Effective mass along ∇x from the ground state's density, in an orthorhombic lattice with space group Pmc2₁

In the infinite continuum, H = −∇² + (∇²√ρ)/√ρ has ground state √ρ, where

ρ = 1 + 0.2 C₁ − 0.2 C₂ − 0.35 C₃ + 0.5 C₄
C₁ = cos y
C₂ = cos x
C₃ = sin y sin z
C₄ = cos x sin y cos z

The coordinates are the phases of the reciprocal basis vectors, in which ∇² = ∂x² + 0.75∂y² + 1.25∂z². For small k along ∇x the lowest band is φ|k|². Bound φ = m/m*, which is also a mean-field condensate's superfluid fraction at this density.

Bounds are rounded outwards (lower ones down, upper ones up). Percentages come from the printed numbers.

For periodic u, the state √ρ exp(iκ(x + u)) has energy κ²J, where J = ⟨ρ|∇(x + u)|²⟩ is a mean over the cell. The best u is exact to order κ², so φ = min J. Subdividing the cell proves 0.15 ≤ ρ ≤ 1.85, so φ ≥ 0.15. By Cauchy–Schwarz, any conserved current also gives a lower bound. A uniform one gives φ ≥ 1/⟨1/ρ⟩ ≥ 0.87, and straight streamlines (Leggett) the mean of each line's harmonic mean, φ ≥ 0.94. At fixed x, ρ averages to 1 − 0.2 cos x, so the best u(x) gives the harmonic mean of that, φ ≤ 0.980.

Any u has a residual r = ∇·ρ∇(x + u), and correcting it would lower J by exactly ⟨r (−∇·ρ∇)⁻¹ r⟩. Replacing ρ there by its extremes puts the minimum between J − R/0.15 and J − R/1.85, where R = ⟨r (−∇²)⁻¹ r⟩. These twelve waves are needed, with −∇²f = tf:

wave | t | mean square
f₁ = sin x | 1 | 1/2
f₂ = sin x sin y cos z | 3 | 1/8
f₃ = sin x cos y | 1.75 | 1/4
f₄ = sin x sin y sin z | 3 | 1/8
f₅ = sin 2x | 4 | 1/2
f₆ = sin x sin 2y cos z | 5.25 | 1/8
f₇ = sin 2x sin y cos z | 6 | 1/8
f₈ = sin x sin 2z | 6 | 1/4
f₉ = sin 2x cos 2y | 7 | 1/4
f₁₀ = sin 2x cos 2z | 9 | 1/4
f₁₁ = sin x cos 2y sin 2z | 9 | 1/8
f₁₂ = sin 2x cos 2y cos 2z | 12 | 1/8

∇x·∇C₁ = 0, ∇x·∇C₂ = −f₁, ∇x·∇C₃ = 0 and ∇x·∇C₄ = −f₂. So u = 0 has r = 0.2 f₁ − 0.5 f₂ and R = 0.2²×(1/2)/1 + 0.5²×(1/8)/3 ≈ 0.03042, giving 0.797 ≤ φ ≤ 0.984, which gains nothing from below. Next vary u in f₁ and f₂.

−∇·(C₁∇f₁) = f₃
−∇·(C₂∇f₁) = f₅
−∇·(C₃∇f₁) = f₄
−∇·(C₄∇f₁) = f₇
−∇·(C₁∇f₂) = (15/8) f₆
−∇·(C₂∇f₂) = 2 f₇
−∇·(C₃∇f₂) = (7/8) f₈ − (5/4) f₁₁
−∇·(C₄∇f₂) = (1/4) f₅ − (7/16) f₉ + (9/16) f₁₀ − (3/4) f₁₂

With coefficients c₁ and c₂, J = 1 − 0.2 c₁ + 0.125 c₂ + 0.5 c₁² + 0.375 c₂². Near its minimum, u = 0.2 f₁ − 0.17 f₂ has J ≈ 0.9696 and
r = 0.01 f₂ − 0.04 f₃ + 0.07 f₄ + 0.06125 f₅ + 0.06375 f₆ − 0.168 f₇ − 0.0520625 f₈ − 0.0371875 f₉ + 0.0478125 f₁₀ + 0.074375 f₁₁ − 0.06375 f₁₂.
Then R ≈ 0.00194 (its largest parts being 30% from f₇, 24% from f₅ and 12% from f₃), so 0.956 ≤ φ ≤ 0.969. The best u has the symmetry of ∇x·∇ρ, and all such waves up to a cutoff give:

symmetrized waves in u | J ≤ | φ ≥ | φ ≤ | width/(1 − φ) | time
4 with t ≤ 3 | 0.9692 | 0.9590 | 0.9684 | 29% | 5 ms
9 with t ≤ 5.25 | 0.9686 | 0.9617 | 0.9680 | 19% | 0.7 ms
26 with t ≤ 9 | 0.96745 | 0.96636 | 0.96736 | 3.0% | 1 ms
59 with t ≤ 16 | 0.96726 | 0.96707 | 0.96724 | 0.52% | 1 ms
131 with t ≤ 27.25 | 0.967216 | 0.967189 | 0.967214 | 0.076% | 7 ms
290 with t ≤ 45 | 0.9672096 | 0.9672072 | 0.9672094 | 0.0067% | 15 ms
452 with t ≤ 59.25 | 0.96720908 | 0.96720856 | 0.96720904 | 0.0015% | 26 ms

So 1.03390266 ≤ m*/m ≤ 1.03390318. Second order in ρ − 1 gives 1 − 0.03042, which is provably too high, by about 7.2% of 1 − φ. Along ∇y, φ lies in [0.9580, 0.9581], so that direction is heavier. Along ∇z, φ lies in [0.9651, 0.9652], so that direction is heavier.

Changing the modulation gives:

ρ | second order | certified φ
1 + 0.1 C₁ − 0.1 C₂ − 0.175 C₃ + 0.25 C₄ | 0.9924 | [0.9922, 0.9923]
1 − 0.2 C₂ − 0.35 C₃ + 0.5 C₄ | 0.9696 | [0.9676, 0.9677]
1 + 0.2 C₁ − 0.35 C₃ + 0.5 C₄ | 0.9896 | [0.9890, 0.9891]
1 + 0.2 C₁ − 0.2 C₂ + 0.5 C₄ | 0.9696 | [0.9678, 0.9679]
1 + 0.2 C₁ − 0.2 C₂ − 0.35 C₃ | 0.9800 | [0.9793, 0.9794]